Quantum Max Cut on an open chain of 15, with weights

On 15 qubits, hᵢⱼ = (1 − SWAPᵢⱼ)/2 projects on a singlet. Bound the top eigenvalue λ of Σ w hᵢⱼ over the 14 edges:
w = 3 on 2–3, 8–9
w = 2 on 3–4, 6–7, 7–8, 9–10, 13–14
w = 1 on 1–2, 4–5, 5–6, 10–11, 11–12, 12–13, 14–15

Bounds are rounded outwards (lower ones down, upper ones up). Percentages come from the printed bounds, and the share of λ that the matching achieves is rounded down.

Any state's score bounds λ from below. A maximum cut, {1,3,5,7,9,11,13,15} | {2,4,6,8,10,12,14}, takes every edge, and scores 23/2 as a product state. Singlets on the matching 2–3, 4–5, 6–7, 8–9, 11–12, 13–14 leave 1/4 on the other edges, and score 12 + 11/4 = 14.75.

From above, a star of d edges has Σh ≤ (d+1)/2, so the positive parts of 2⟨h⟩ − 1 form a fractional matching. Its dual, yᵢ + yⱼ ≥ w with y = 2 on {2,9} and 1 on {3,4,6,7,8,11,13,14} (0 elsewhere), gives λ ≤ (23 + 12)/2 = 17.5.

Squares of Hermitian operators are nonnegative, and expand by h² = h and {hᵢⱼ, hᵢₖ} = (hᵢⱼ + hᵢₖ − hⱼₖ)/2.
  (3 − 2(h₁,₂ + h₂,₃))² = 9 − 6(h₁,₂ + h₂,₃) − 2h₁,₃, weight 15
  (3 − 2(h₂,₃ + h₃,₄))² = 9 − 6(h₂,₃ + h₃,₄) − 2h₂,₄, weight 30
  (3 − 2(h₄,₅ + h₅,₆))² = 9 − 6(h₄,₅ + h₅,₆) − 2h₄,₆, weight 15
  (4 − 3h₆,₇ − 2h₇,₈)² = 16 − 12h₆,₇ − 9h₇,₈ − 3h₆,₈, weight 15
  (4 − 2h₇,₈ − 3h₈,₉)² = 16 − 9h₇,₈ − 12h₈,₉ − 3h₇,₉, weight 5
  (7 − 5h₈,₉ − 4h₉,₁₀)² = 49 − 35h₈,₉ − 30h₉,₁₀ − 10h₈,₁₀, weight 6
  (3 − 2(h₁₀,₁₁ + h₁₁,₁₂))² = 9 − 6(h₁₀,₁₁ + h₁₁,₁₂) − 2h₁₀,₁₂, weight 15
  (3 − 2(h₁₂,₁₃ + h₁₃,₁₄))² = 9 − 6(h₁₂,₁₃ + h₁₃,₁₄) − 2h₁₂,₁₄, weight 15
  (3 − 2(h₁₃,₁₄ + h₁₄,₁₅))² = 9 − 6(h₁₃,₁₄ + h₁₄,₁₅) − 2h₁₃,₁₅, weight 15
The weighted sum is ≥ 0, with constant 15×9 + 30×9 + 15×9 + 15×16 + 5×16 + 6×49 + 15×9 + 15×9 + 15×9 = 1559. Dropping non-edges, each coefficient of −h should reach 90w:
  1–2: 15×6 = 90
  2–3: 15×6 + 30×6 = 270
  3–4: 30×6 = 180
  4–5: 15×6 = 90
  5–6: 15×6 = 90
  6–7: 15×12 = 180
  7–8: 15×9 + 5×9 = 180
  8–9: 5×12 + 6×35 = 270
  9–10: 6×30 = 180
  10–11: 15×6 = 90
  11–12: 15×6 = 90
  12–13: 15×6 = 90
  13–14: 2×15×6 = 180
  14–15: 15×6 = 90
So λ ≤ 1559/90 < 17.3223.

Diagonalization certifies 16.3559 ≤ λ ≤ 16.3560. Measured from the lower end, the stars are 7.0% off and these squares 5.9%. At level k of a hierarchy, a semidefinite program finds the best sum of squares of degree-k polynomials in Paulis or swaps:
  Pauli level 1 (105 moments): λ ≤ 23.0001, 41% off

By the printed squares alone, the matching achieves 14.75/17.3223 ≥ 85.1% of λ.